Supersymmetric fermions on a graph of six sites and eight bonds

Spinless fermions may not occupy both ends of a bond, and the bonds are 1–2, 1–3, 2–4, 2–5, 3–5, 3–6, 4–6, 5–6. Pᵢ projects on the states with all neighbours of i empty, and H = Σᵢ λᵢ²Pᵢ + Σ λᵢλⱼ(Pᵢc†ᵢcⱼPⱼ + h.c.), the second sum over bonds. Find the lowest eigenvalue E₀, and the particle numbers N at which it occurs, for
  (a) λ = (1, 1, 1, 1, 1, 1)
  (b) λ = (3, 1, 1, 1, 1, 3)
  (c) λ = (1, 1, 3, 1, 1, 3)
  (d) λ = (1, 1, 3, 1, 3, 3)

(a) Q = Σ λᵢcᵢPᵢ has Q² = 0 and QQ† + Q†Q = H. So H ≥ 0, and Q pairs every state of positive energy with one of the other parity. Counting configurations by N gives Witten's index 1 − 6 + 7 − 1 = 1, so E₀ = 0. With kets listing the occupied sites, created in ascending order, Q|i⟩ = λᵢ|∅⟩ and
  Q|14⟩ = −|1⟩ + |4⟩; Q|15⟩ = −|1⟩ + |5⟩; Q|16⟩ = −|1⟩ + |6⟩; Q|23⟩ = −|2⟩ + |3⟩; Q|26⟩ = −|2⟩ + |6⟩; Q|34⟩ = −|3⟩ + |4⟩; Q|45⟩ = −|4⟩ + |5⟩
  Q|145⟩ = |14⟩ − |15⟩ + |45⟩
On N = 1 to 3, Q has the ranks 1, 5, 1, whatever the λ, as rescaling each ket by the product of its λᵢ shows. A sector has as many zero-energy states as configurations, minus the ranks of Q into it and out of it. At N = 2 the number of zero-energy states is 7 − 5 − 1 = 1, namely −2|14⟩ − |15⟩ + 3|16⟩ + 3|23⟩ − 3|26⟩ + 3|34⟩ + |45⟩. On that state Q gives the coefficients 2 + 1 − 3 on |1⟩, −3 + 3 on |2⟩, 3 − 3 on |3⟩, −2 + 3 − 1 on |4⟩, −1 + 1 on |5⟩, 3 − 3 on |6⟩, and Q† gives −2 + 1 + 1 on |145⟩. All these sums vanish. So E₀ = 0, and it occurs only at N = 2.

(b) Now
  Q|14⟩ = −|1⟩ + 3|4⟩; Q|15⟩ = −|1⟩ + 3|5⟩; Q|16⟩ = −3|1⟩ + 3|6⟩; Q|23⟩ = −|2⟩ + |3⟩; Q|26⟩ = −3|2⟩ + |6⟩; Q|34⟩ = −|3⟩ + |4⟩; Q|45⟩ = −|4⟩ + |5⟩
  Q|145⟩ = |14⟩ − |15⟩ + 3|45⟩
On N = 1 to 3, Q has the ranks 1, 5, 1. At N = 2 the number of zero-energy states is 7 − 5 − 1 = 1, namely −30|14⟩ − 3|15⟩ + 11|16⟩ + 99|23⟩ − 33|26⟩ + 99|34⟩ + 9|45⟩. On that state Q gives the coefficients 30 + 3 − 33 on |1⟩, −99 + 99 on |2⟩, 99 − 99 on |3⟩, −90 + 99 − 9 on |4⟩, −9 + 9 on |5⟩, 33 − 33 on |6⟩, and Q† gives −30 + 3 + 27 on |145⟩. All these sums vanish. So E₀ = 0, and it occurs only at N = 2.

(c) Now
  Q|14⟩ = −|1⟩ + |4⟩; Q|15⟩ = −|1⟩ + |5⟩; Q|16⟩ = −3|1⟩ + |6⟩; Q|23⟩ = −3|2⟩ + |3⟩; Q|26⟩ = −3|2⟩ + |6⟩; Q|34⟩ = −|3⟩ + 3|4⟩; Q|45⟩ = −|4⟩ + |5⟩
  Q|145⟩ = |14⟩ − |15⟩ + |45⟩
On N = 1 to 3, Q has the ranks 1, 5, 1. At N = 2 the number of zero-energy states is 7 − 5 − 1 = 1, namely −2|14⟩ − |15⟩ + |16⟩ + |23⟩ − |26⟩ + |34⟩ + |45⟩. On that state Q gives the coefficients 2 + 1 − 3 on |1⟩, −3 + 3 on |2⟩, 1 − 1 on |3⟩, −2 + 3 − 1 on |4⟩, −1 + 1 on |5⟩, 1 − 1 on |6⟩, and Q† gives −2 + 1 + 1 on |145⟩. All these sums vanish. So E₀ = 0, and it occurs only at N = 2.

(d) Now
  Q|14⟩ = −|1⟩ + |4⟩; Q|15⟩ = −3|1⟩ + |5⟩; Q|16⟩ = −3|1⟩ + |6⟩; Q|23⟩ = −3|2⟩ + |3⟩; Q|26⟩ = −3|2⟩ + |6⟩; Q|34⟩ = −|3⟩ + 3|4⟩; Q|45⟩ = −3|4⟩ + |5⟩
  Q|145⟩ = 3|14⟩ − |15⟩ + |45⟩
On N = 1 to 3, Q has the ranks 1, 5, 1. At N = 2 the number of zero-energy states is 7 − 5 − 1 = 1, namely −6|14⟩ − 9|15⟩ + 11|16⟩ + 11|23⟩ − 11|26⟩ + 11|34⟩ + 9|45⟩. On that state Q gives the coefficients 6 + 27 − 33 on |1⟩, −33 + 33 on |2⟩, 11 − 11 on |3⟩, −6 + 33 − 27 on |4⟩, −9 + 9 on |5⟩, 11 − 11 on |6⟩, and Q† gives −18 + 9 + 9 on |145⟩. All these sums vanish. So E₀ = 0, and it occurs only at N = 2.